Casimir inequalities for a spin-1 Heisenberg strip with three sites, two triangles and one pendant spin per cell

Each cell n ∈ ℤ has spins aₙ, bₙ and cₙ of length 1 (ħ = 1), and

H = Σₙ [aₙ·bₙ + aₙ·cₙ + cₙ·aₙ₊₁ + aₙ·aₙ₊₁ + cₙ·cₙ₊₁].

Bound the ground-state energy per cell, e, in exact rationals by adding angular momenta.

Bounds and percentage ranges are rounded outwards (lower ends down, upper ends up), but a fraction's decimal after ≈ is rounded to the nearest. The gap and percentages come from the printed bounds.

Averaged over n, let x = ⟨aₙ·bₙ⟩, y = ⟨aₙ·cₙ + cₙ·aₙ₊₁⟩/2, z = ⟨aₙ·aₙ₊₁⟩ and u = ⟨cₙ·cₙ₊₁⟩, so that e = x + 2y + z + u. A block here is two groups of spins, with one coupling inside each and one between them. The pairs in a group of total length A add up to [A(A + 1) − Σs(s + 1)]/2, and groups of lengths A ≥ B have a scalar product in [−B(A + 1), AB]. A block's lowest level, averaged over its images under the lattice's symmetries, is a linear inequality on the means, and a linear program combines these.

Single bonds give x ≥ −2, y ≥ −2, z ≥ −2 and u ≥ −2, so e ≥ −2 − 4 − 2 − 2 = −10.

Blocks of three spins:
- a₁·(b₁ + a₂) ≥ −1×(2 + 1), so x + z ≥ −3 (the last optimum had −4).
- (a₁ + c₁ + a₂)² ≥ 0 puts its three pairs' sum at or above (0 − 3×2)/2, so 2y + z ≥ −3 (was −6).
- With c₁ + c₂ of length 0, 1 or 2, a₂·(c₁ + c₂) + 2 c₁·c₂ is at least 0 − 4 = −4, −2 − 2 = −4 or −3 + 2 = −1, so y + u ≥ −2 (was −4).
Then e = (1/2)x + (1/2)(x + z) + (1/2)(2y + z) + (y + u) ≥ −1 − 3/2 − 3/2 − 2 = −6. An optimal point is x = −2, y = −1, z = −1, u = −1.

Blocks of four spins:
- With a₂ + c₂ of length 0, 1 or 2, 2 (c₁ + a₃)·(a₂ + c₂) + 3 a₂·c₂ is at least 0 − 6 = −6, −6 − 3 = −9 or −12 + 3 = −9, so 7y + 2z + 2u ≥ −9 (was −11).
Then e = (2/5)x + (3/5)(x + z) + (1/5)(7y + 2z + 2u) + (3/5)(y + u) ≥ −4/5 − 9/5 − 9/5 − 6/5 = −28/5 = −5.6. An optimal point is x = −2, y = −3/5, z = −1, u = −7/5. Such blocks of five or six gain nothing in x, y, z and u alone.

Bring in the uncoupled p = ⟨bₙ·cₙ + cₙ·bₙ₊₁⟩/2, which must cancel in the end:
- With c₁ + b₂ + c₂ of length 0, 1, 2 or 3, 2 a₂·(c₁ + b₂ + c₂) + c₁·b₂ + c₁·c₂ + b₂·c₂ is at least 0 − 3 = −3, −4 − 2 = −6, −6 + 0 = −6 or −8 + 3 = −5, so 2x + 4y + u + 2p ≥ −6.
- a₂·(a₁ + b₂ + a₃) ≥ −1×(3 + 1), so x + 2z ≥ −4.
- With c₁ + c₂ of length 0, 1 or 2, −b₂·(c₁ + c₂) + c₁·c₂ is at least 0 − 2 = −2, −1 − 1 = −2 or −2 + 1 = −1, so u − 2p ≥ −2.
Then e = (7/24)(2x + 4y + u + 2p) + (5/12)(x + 2z) + (1/12)(7y + 2z + 2u) + (1/4)(y + u) + (7/24)(u − 2p) ≥ −7/4 − 5/3 − 3/4 − 1/2 − 7/12 = −21/4 = −5.25. An optimal point is x = −3/2, y = −1/2, z = −5/4, u = −3/2, p = 1/4.

Bring in the uncoupled q = ⟨aₙ·bₙ₊₁ + bₙ·aₙ₊₁⟩/2 and r = ⟨aₙ·cₙ₊₁ + cₙ·aₙ₊₂⟩/2, which must cancel in the end:
- With c₁ + b₂ + c₂ + a₃ of length 0, 1, 2, 3 or 4, 3 a₂·(c₁ + b₂ + c₂ + a₃) + c₁·b₂ + c₁·c₂ + c₁·a₃ + b₂·c₂ + b₂·a₃ + c₂·a₃ is at least −4, −9, −10, −10 or −9, so 3x + 7y + 3z + u + 2p + q + r ≥ −10.
- With b₁ + a₂ of length 0, 1 or 2, 2 a₁·(b₁ + a₂) + b₁·a₂ is at least 0 − 2 = −2, −4 − 1 = −5 or −6 + 1 = −5, so 2x + 2z + q ≥ −5.
- With c₁ + c₂ + a₃ of length 0, 1, 2 or 3, −2 b₂·(c₁ + c₂ + a₃) + c₁·c₂ + c₁·a₃ + c₂·a₃ is at least 0 − 3 = −3, −2 − 2 = −4, −4 + 0 = −4 or −6 + 3 = −3, so y + u − 4p − 2q + r ≥ −4.
- c₂·(c₁ + c₃) ≥ −1×(2 + 1), so u ≥ −3/2.
- With c₁ + b₂ of length 0, 1 or 2, −2 a₃·(c₁ + b₂) + c₁·b₂ is at least 0 − 2 = −2, −2 − 1 = −3 or −4 + 1 = −3, so p − 2q − 2r ≥ −3.
Then e = (11/39)(3x + 7y + 3z + u + 2p + q + r) + (1/13)(2x + 2z + q) + (1/39)(y + u − 4p − 2q + r) + (5/13)u + (4/13)(u − 2p) + (2/13)(p − 2q − 2r) ≥ −110/39 − 5/13 − 4/39 − 15/26 − 8/13 − 6/13 = −129/26 ≈ −4.9615. An optimal point is x = −51/26, y = −25/104, z = −53/52, u = −3/2, p = 1/4, q = 25/26, r = 69/104.

All two-group blocks of up to six among seven consecutive spins (ordered a₁, b₁, c₁, a₂, …), with 13 unknowns, give e ≥ −210/43 ≈ −4.8837 from 9 inequalities, a separate certificate that is not printed. The uncoupled p, q and r were picked with hindsight, by trying subsets of the means in this program's certificate.

From above, take products of blocks in which two groups at full length are coupled to their least total spin. The projection theorem gives the moments, and a bond between blocks has their product. Periods of 1, 2 and 3 cells were searched.
- Single spins, repeated every two cells: point a₁, c₁, b₂ up and b₁, a₂, c₂ down. Then x = −1, y = (−2×1 + 2×1)/4 = 0, z = −1 and u = −1, so e ≤ −3.
- Pairs: nothing lower was found.
- Up to five spins, repeated every two cells: couple b₁ + c₁ (spin 2) with a₁ to total spin 1, pointing up, so that, for example, ⟨a₁·b₁⟩ = −3/2, ⟨bᶻ₁⟩ = 3/4 and ⟨aᶻ₁⟩ = −1/2; likewise b₂ + c₂ with a₂, pointing down. Then x = −3/2, y = (2×3/8 − 2×3/2)/4 = −9/16, z = −1/4 and u = −9/16, so e ≤ −55/16 = −3.4375.

Numerically, weighted clusters of 8 spins certify e ≥ −4.497 (0.2 s for the best cluster tried), and a matrix-product state of bond dimension 32 certifies e ≤ −4.228 (1 s). The gap between the rational bounds −210/43 (from all two-group blocks) and −55/16 is 1.45, about 34% of |e| ≈ 4.228. By the numerical bounds, the rational lower bound's own error is 26 to 46% of that gap.

The matrix-product state has x = −1.597, y = −0.273, z = −0.857, u = −1.228, p = 0.213, q = 0.732 and r = 0.432 (uncertified). Its excess over −129/26, which includes its own error, is the sum of each inequality's slack times its multiplier:

inequality | slack | multiplier | product
3x + 7y + 3z + u + 2p + q + r ≥ −10 | 1.089 | 11/39 | 0.307
2x + 2z + q ≥ −5 | 0.824 | 1/13 | 0.063
y + u − 4p − 2q + r ≥ −4 | 0.615 | 1/39 | 0.016
u ≥ −3/2 | 0.272 | 5/13 | 0.105
u − 2p ≥ −2 | 0.346 | 4/13 | 0.106
p − 2q − 2r ≥ −3 | 0.885 | 2/13 | 0.136

These products, from the rounded means, add up to 0.733.

With coupling J on the u bonds, e = x + 2y + z + Ju. Leaving out the uncoupled pairs, the inequalities above give:

J | optimal x, y, z, u | e ≥
0 to 4/7 | −2, −1, −1, 0 | −5
4/7 to 2 | −2, −3/5, −1, −7/5 | −21/5 − (7/5)J
2 to 4 | −2, −1/2, −1, −3/2 | −4 − (3/2)J